Handy–Bessis bounds for a linear rotor in the potential −40 cos³θ, with M = 3

A linear rigid rotor at an angle θ to a field has H = J² + V, with V = −40 cos³θ, in units of its rotational constant. Its angular momentum about the field is M = 3, and J is not truncated. Bound the lowest level of this sector, E₀.

Bounds, including derived ones, are rounded outwards (lower ones down, upper ones up). Widths and widening factors come from the printed numbers, and keep two significant digits.

Let z = cos θ, with a prime for d/dz. The lowest state has no node, so μₜ = ∫zᵗ Gψ dz, with G = (1 − z²)^(3/2), are the moments of a positive measure. For a test function Gh, (H − E)Gh = GR with
  R = (z² − 1)h″ + 8zh′ + (−40z³ + 12 − E)h.
At E = E₀, ∫GRψ dz = 0. Taking h = zᵗ gives
  −40μₜ₊₃ + [(t + 3)(t + 4) − E]μₜ − t(t − 1)μₜ₋₂ = 0
With μ₀ = 1, in terms of E, μ₁ and μ₂,
  μ₃ = 0.3 − 0.025E
  μ₄ = 0.5μ₁ − 0.025Eμ₁
  μ₅ = −0.05 + 0.75μ₂ − 0.025Eμ₂
  μ₆ = (504 − 54E + E² − 240μ₁)/1600

Their Hankel matrix must be positive, also when weighted by 1 − z². For instance,
  μ₂μ₄ − μ₃² = (−144 + 24E − E² + 800μ₁μ₂ − 40Eμ₁μ₂)/1600 ≥ 0
  μ₄μ₆ − μ₅² = (−160 + 10080μ₁ − 1584Eμ₁ + 74E²μ₁ − E³μ₁ + 4800μ₂ − 160Eμ₂ − 4800μ₁² + 240Eμ₁² − 36000μ₂² + 2400Eμ₂² − 40E²μ₂²)/64000 ≥ 0
Where that fails, some h has R > 0, which the integral above forbids at E₀. At E = 5.4,
  h = z⁵ + 0.3z⁴ − 0.5z³ + 0.4z² − 0.05z + 0.15
  h′ = 5z⁴ + 1.2z³ − 1.5z² + 0.8z − 0.05
  h″ = 20z³ + 3.6z² − 3z + 0.8
  R = −40z⁸ − 12z⁷ + 20z⁶ + 50.6z⁵ + 17.18z⁴ − 44.3z³ + 6.24z² + 2.27z + 0.19
R is positive for −1 < z < 1, with minimum 0.063 at z ≈ 0.508. As h > 0 too, the local energy E + R/h exceeds E, and E₀ > 5.4 (Barta).
At E = 8.7,
  h = z⁷ + z⁶ − 0.3z⁵ + 0.3z⁴ + 0.6z³ + 0.3z² + 0.2z + 0.215
  h′ = 7z⁶ + 6z⁵ − 1.5z⁴ + 1.2z³ + 1.8z² + 0.6z + 0.2
  h″ = 42z⁵ + 30z⁴ − 6z³ + 3.6z² + 3.6z + 0.6
  R = −40z¹⁰ − 40z⁹ + 12z⁸ + 89.3z⁷ + 57.3z⁶ − 72.99z⁵ − 23.81z⁴ + 17.38z³ + 2.79z² − 1.34z + 0.1095
R is positive for −1 < z < 1, with minimum 0.011 at z ≈ 0.568. Also h > 0, so E₀ > 8.7.
At E = 14,
  h = −z − 1
  h′ = −1
  h″ = 0
  R = 40z⁴ + 40z³ − 6z + 2
R is positive for −1 < z < 1, with minimum 1.2 at z ≈ 0.199. Here h < 0, so the local energy E + R/h is below E, and E₀ < 14.
At E = 9.6,
  h = −z⁷ − z⁶ − 0.5z⁵ − 0.8z⁴ − z³ − 0.5z² − 0.56z − 0.4
  h′ = −7z⁶ − 6z⁵ − 2.5z⁴ − 3.2z³ − 3z² − z − 0.56
  h″ = −42z⁵ − 30z⁴ − 10z³ − 9.6z² − 6z − 1
  R = 40z¹⁰ + 40z⁹ + 20z⁸ − 68.4z⁷ − 40.4z⁶ + 30.8z⁵ + 15.28z⁴ − 6.4z³ − 0.6z² + 0.176z + 0.04
R is positive for −1 < z < 1, with minimum 0.021 at z ≈ 0.277. Here h changes sign at z ≈ −0.773. Kept only where h < 0, so that hR < 0, the test function is a trial state of energy below E, so E₀ < 9.6.
The table has the best bounds found as more moments are used, each with an exactly checked h. Diagonalization guides the search for E. The interval's width is relative to the first excitation energy in this sector, E₁ − E₀ ≈ 7.29.

moments up to | matrix size | E₀ | width | seconds
z⁴ | 3 | [−24.4, 12.9] | 5.1 | 0.04
z⁶ | 4 | [−3.4, 11.5] | 2.0 | 0.03
z⁸ | 5 | [5.7, 10.1] | 0.60 | 0.04
z¹⁰ | 6 | [8.8, 9.52] | 0.099 | 0.05
z¹² | 7 | [9.33, 9.403] | 0.010 | 0.06
z¹⁴ | 8 | [9.3802, 9.3868] | 9.1×10⁻⁴ | 0.07
z¹⁶ | 9 | [9.38452, 9.38504] | 7.1×10⁻⁵ | 0.05
z²⁰ | 11 | [9.3848713, 9.3848733] | 2.7×10⁻⁷ | 0.07

With moments up to z¹⁰: leaving out the matrix weighted by 1 − z² widens the interval to [−115.3, 9.52], by a factor of 170.

Perturbation theory about the free rotor multiplies its lowest state by 1 + h₁ + h₂ + …, with
  h₁ = (3z + 4z³)/3
  h₂ = (1180z² + 1770z⁴ + 880z⁶)/1287
Its energy term vanishes at orders 3 and 5. Its partial sums, of the terms as rounded, compare with the best bounds on E₀ as follows.

order | energy term | sum | (sum − nearer bound)/(E₁ − E₀)
0 and 1 | 12 | 12.0000 | 0.36
2 | −2360/1287 ≈ −1.8337 | 10.1663 | 0.11
4 | ≈ −0.6756 | 9.4907 | 0.015
6 | ≈ −0.1631 | 9.3276 | −0.0079

Let E* be the lowest level for M = 4. With test functions (1 − z²)² h,
  R = (z² − 1)h″ + 10zh′ + (−40z³ + 20 − E)h
  −40μₜ₊₃ + [(t + 4)(t + 5) − E]μₜ − t(t − 1)μₜ₋₂ = 0
  μ₃ = 0.5 − 0.025E
  μ₄ = 0.75μ₁ − 0.025Eμ₁
  μ₅ = −0.05 + 1.05μ₂ − 0.025Eμ₂
At E = 18.7,
  h = z⁷ + 2z⁶ + 0.6z⁴ + 1.3z³ + 0.55z² + 0.63z + 0.87
  h′ = 7z⁶ + 12z⁵ + 2.4z³ + 3.9z² + 1.1z + 0.63
  h″ = 42z⁵ + 60z⁴ + 7.2z² + 7.8z + 1.1
  R = −40z¹⁰ − 80z⁹ + 89.3z⁷ + 130.6z⁶ − 64z⁵ − 53.22z⁴ + 13.69z³ + 5.615z² − 0.681z + 0.031
R is positive for −1 < z < 1, with minimum 0.0092 at z ≈ −0.427. Also h > 0, so E* > 18.7.
At E = 19.2,
  h = −z⁵ − 2z⁴ − 2.4z³ − 0.8z² − 1.4z − 1.9
  h′ = −5z⁴ − 8z³ − 7.2z² − 1.6z − 1.4
  h″ = −20z³ − 24z² − 14.4z − 1.6
  R = 40z⁸ + 80z⁷ + 96z⁶ − 38.8z⁵ − 49.6z⁴ + 7.68z³ + 5.76z² − 0.72z + 0.08
R is positive for −1 < z < 1, with minimum 0.034 at z ≈ 0.460. Here h changes sign at z ≈ −0.974, so E* < 19.2.
Moments up to z²⁰ put E* in [18.94481279, 18.94481311], and E* − E₀ in [9.55993949, 9.55994181].